Euler–Rayleigh sums for a confined well on the line

(a) A particle on the line is kept in |x| < 1, with ψ = 0 at |x| = 1. It has H = p² − λv, with ħ = 1 and v = 3 − x². Enclose the coupling λ₁ above which it has a negative level. Also bound the next such coupling λ₂ with the same symmetry.
(b) Enclose the coupling λ₁ above which it has a negative level among odd states. The rest is as in (a).

Bounds are rounded outwards (lower ones down, upper ones up). Gaps and percentages come from the rounded numbers as printed.

(a) The lowest state f is even, so work on 0 < x < 1. The wall sets f(1) = 0. The regular solution of −f″ = λvf is Σ(−λ)ᵏfₖ, with f₀ = 1, and each xⁿ in vfₖ puts xⁿ⁺²/((n + 1)(n + 2)) into fₖ₊₁. With cₖ = fₖ(1), Σ(−λ)ᵏcₖ is entire of order ½ and equals Π(1 − λ/λⱼ). Newton's identities give sₖ = Σλⱼ⁻ᵏ, and sₖ^(−1/k) < λ₁ < sₖ₋₁/sₖ.

Order 1:
  f₁ = 3x²/2 − x⁴/12
  c₁ = 3/2 − 1/12 = 17/12
  s₁ = c₁ = 17/12
so λ₁ ≥ 0.705.

Order 2:
  f₂ = 3x⁴/8 − 7x⁶/120 + x⁸/672
  c₂ = 3/8 − 7/120 + 1/672 = 1069/3360
  s₂ = c₁s₁ − 2c₂ = 289/144 − 1069/1680 = 1727/1260
so λ₁ ≥ 0.8541 and λ₁ ≤ 1.0336.

Order 3:
  f₃ = 3x⁶/80 − 11x⁸/1120 + 211x¹⁰/302400 − x¹²/88704
  c₃ = 3/80 − 11/1120 + 211/302400 − 1/88704 = 188707/6652800
  s₃ = c₁s₂ − c₂s₁ + 3c₃ = 29359/15120 − 18173/40320 + 188707/2217600 = 327673/207900
so λ₁ ≥ 0.85928 and λ₁ ≤ 0.86964.

So 0.85928 ≤ λ₁ ≤ 0.86964, a gap of 1.2% of λ₁ itself. Numerically (uncertified) λ₁ ≈ 0.859626. On the same scale the lower bounds 0.70500, 0.85410 and 0.85928 miss it by 18%, 0.64% and 0.040%, and the upper bounds 1.03360 and 0.86964 by 20% and 1.2%.

Removing the first term from s₂, which works best, gives λ₂ ≥ (1727/1260 − 1/0.86964²)^(−1/2) ≥ 4.5, against about 8.26 (uncertified).

(b) Writing ψ = xf(|x|) makes f a radial function in 3 dimensions, with ∇²f = f″ + 2f′/x and weight x². Below, x stands for |x|. The regular solution of −∇²f = λvf is Σ(−λ)ᵏfₖ, with f₀ = 1, and each xⁿ in vfₖ puts xⁿ⁺²/((n + 2)(n + 3)) into fₖ₊₁.

Order 1:
  f₁ = x²/2 − x⁴/20
  c₁ = 1/2 − 1/20 = 9/20
  s₁ = c₁ = 9/20
so λ₁ ≥ 2.22.

Order 2:
  f₂ = 3x⁴/40 − 13x⁶/840 + x⁸/1440
  c₂ = 3/40 − 13/840 + 1/1440 = 607/10080
  s₂ = c₁s₁ − 2c₂ = 81/400 − 607/5040 = 517/6300
so λ₁ ≥ 3.49 and λ₁ ≤ 5.49.

Order 3:
  f₃ = 3x⁶/560 − 17x⁸/10080 + 59x¹⁰/369600 − x¹²/224640
  c₃ = 3/560 − 17/10080 + 59/369600 − 1/224640 = 330881/86486400
  s₃ = c₁s₂ − c₂s₁ + 3c₃ = 517/14000 − 607/22400 + 330881/28828800 = 95981/4504500
so λ₁ ≥ 3.607 and λ₁ ≤ 3.852.

So 3.607 ≤ λ₁ ≤ 3.852, a gap of 6.8% of λ₁ itself. Numerically (uncertified) λ₁ ≈ 3.6267. On the same scale the lower bounds 2.220, 3.490 and 3.607 miss it by 39%, 3.8% and 0.54%, and the upper bounds 5.490 and 3.852 by 51% and 6.2%.

Removing the first term from s₂, which works best, gives λ₂ ≥ (517/6300 − 1/3.852²)^(−1/2) ≥ 8.2, against about 14.8 (uncertified).